Quantum bond vibrations in a C₁₄H₁₂ skeleton with one six-membered ring and one seven-membered ring

In a Su–Schrieffer–Heeger model without Coulomb terms, 14 π electrons in all, each of spin ½, move on 14 carbon atoms, bonded along 1–2–3–4–5–6–7–8–9–10–11–12–13–3, 4–9, 7–14. The one-electron matrix h has −t on each of the 15 bonds, and each t is the coordinate of its own untruncated oscillator, with the potential (t − 1)²/κ and the quantum ω. In units of an unstrained bond's hopping, κ = 0.4 and ω = 0.1. Enclose the ground energy E, counted from the free oscillators' zero-point energy.

Bounds are rounded outwards (lower ones down, upper ones up), and both terms of a bond's energy are rounded so as to lower it. The tables' gaps come from the printed numbers.

At t = 1, det(x + h) = x¹⁴ − 15x¹² + 85x¹⁰ − 231x⁸ − 2x⁷ + 314x⁶ + 10x⁵ − 200x⁴ − 14x³ + 46x² + 6x − 1. The occupied Hückel levels are −2.373, −1.871, −1.593, −1.307, −1.076, −0.714, −0.098, which before rounding give −18.063. A Lewis structure that doubles 1–2, 3–4, 5–6, 7–14, 8–9, 10–11, 12–13, at t = 1.4, gives E ≤ −7·2.4 = −16.8.

At any geometry the electrons' energy is at least −tr|X|, with X = h − μ, and tr|X| ≤ tr(A + XA⁻¹X)/2 for every matrix A > 0. That is quadratic in the t's, so H lies above a set of softened harmonic oscillators. For μ = 0 and a diagonal A, each atom adds −A/2. A bond gains −ct², with c the mean of 1/A on its two atoms, and its ground energy is −c/(1 − κc) + (ω/2)(√(1 − κc) − 1).
A = 1.9, as in McClelland's bound, gives E ≥ −14·0.95 − 15(0.6667 + 0.0056) = −23.3845. Better, take A = 1.3 on the two atoms with one bond, 1.8 on the eight atoms with two bonds and 2.2 on the four atoms with three bonds:
one bond of type 1–2: c = 155/234, 1 − κc = 86/117, energy −0.9012 − 0.0072
one bond of type 1–3: c = 175/286, 1 − κc = 108/143, energy −0.8102 − 0.0066
four bonds of type 2–2: c = 5/9, 1 − κc = 7/9, energy −0.7143 − 0.006
seven bonds of type 2–3: c = 50/99, 1 − κc = 79/99, energy −0.633 − 0.0054
two bonds of type 3–3: c = 5/11, 1 − κc = 9/11, energy −0.5556 − 0.0048
So E ≥ −(2·1.3 + 8·1.8 + 4·2.2)/2 − 1·0.9084 − 1·0.8168 − 4·0.7203 − 7·0.6384 − 2·0.5604 = −23.096.

From above, relaxing the bonds to t = 1 + κp, with p the bond order, moves the levels to −2.90, −2.31, −2.00, −1.60, −1.40, −0.97, −0.17, at an elastic cost of 2.321. From the unrounded levels, that determinant gives E ≤ −20.360, and mixing in states with one phonon and one electron–hole pair gives E ≤ −20.393 (20 ms). The unrounded levels' HOMO–LUMO gap goes from 0.363 to 0.545. The tables give upper minus lower bound relative to the upper bound's gain over Hückel, here 2.330. The choice A = |X|, with μ at the Fermi level, makes the inequality exact at one geometry. At the relaxed one its diagonal is 1.23, 1.71, 1.85, 1.86, 1.65, 1.57, 2.04, 1.49, 1.95, 1.54, 1.63, 1.59, 1.59, 1.00. The first two rows are worked above, and each later bound is a separate certificate with a full matrix A.
A | E ≥ | gap
a number | −23.3845 | 128%
by number of bonds | −23.096 | 116%
|X| with every t ≈ 1.24 | −20.754 | 15%
|X| at the relaxed geometry | −20.538 | 6.2%
optimized (20 ms) | −20.529 | 5.8%

At the relaxed geometry the comparison potential touches the true one and is convex, so for classical nuclei that geometry is the global minimum (to 10⁻⁶ in energy). The optimized A leaves frequencies of 0.56, 0.67, 0.70, 0.72, 0.73, 0.74, 0.77, 0.80, 0.83, 0.84, 0.87, 0.87, 0.88, 0.89, 0.90 times ω. Against the determinant it loses 0.169, 3.9% of that in the potential's minimum and 96.1% in zero-point energy, while the phonon admixture gains 0.033. Uncertified:
bonds | Hückel p | relaxed t | mean t in the lower bound
1–2 | 0.88 | 1.36 | 1.36
2–3 | 0.45 | 1.16 | 1.17
3–4 | 0.56 | 1.24 | 1.23
3–13 | 0.54 | 1.20 | 1.21
4–5 | 0.53 | 1.20 | 1.20
4–9 | 0.46 | 1.18 | 1.18
5–6 | 0.77 | 1.32 | 1.31
6–7 | 0.47 | 1.17 | 1.18
7–8 | 0.51 | 1.19 | 1.19
7–14 | 0.70 | 1.30 | 1.29
8–9 | 0.67 | 1.28 | 1.28
9–10 | 0.48 | 1.18 | 1.18
10–11 | 0.74 | 1.31 | 1.30
11–12 | 0.56 | 1.21 | 1.21
12–13 | 0.71 | 1.30 | 1.29

one change | range of relaxed t | E ≥, relaxed A | E ≥, optimized A | E ≤ | gap
ω = 0.03 | as above | −20.414 | −20.413 | −20.370 | 1.9%
ω = 0.3 | as above | −20.891 | −20.835 | −20.448 | 16%
ω = 0.5 | as above | −21.244 | −21.115 | −20.495 | 25%
ω = 1 | as above | −22.127 | −21.751 | −20.587 | 46%
κ = 0.1 | 1.04 to 1.09 | −18.683 | −18.682 | −18.642 | 6.9%
κ = 0.2 | 1.09 to 1.18 | −19.301 | −19.299 | −19.224 | 6.5%
κ = 0.3 | 1.13 to 1.27 | −19.919 | −19.914 | −19.807 | 6.1%
κ = 1.2 | 1.41 to 2.12 | unstable | −25.493 | −25.186 | 4.3%
κ = 1.5 | 1.47 to 2.42 | unstable | −27.392 | −27.046 | 3.9%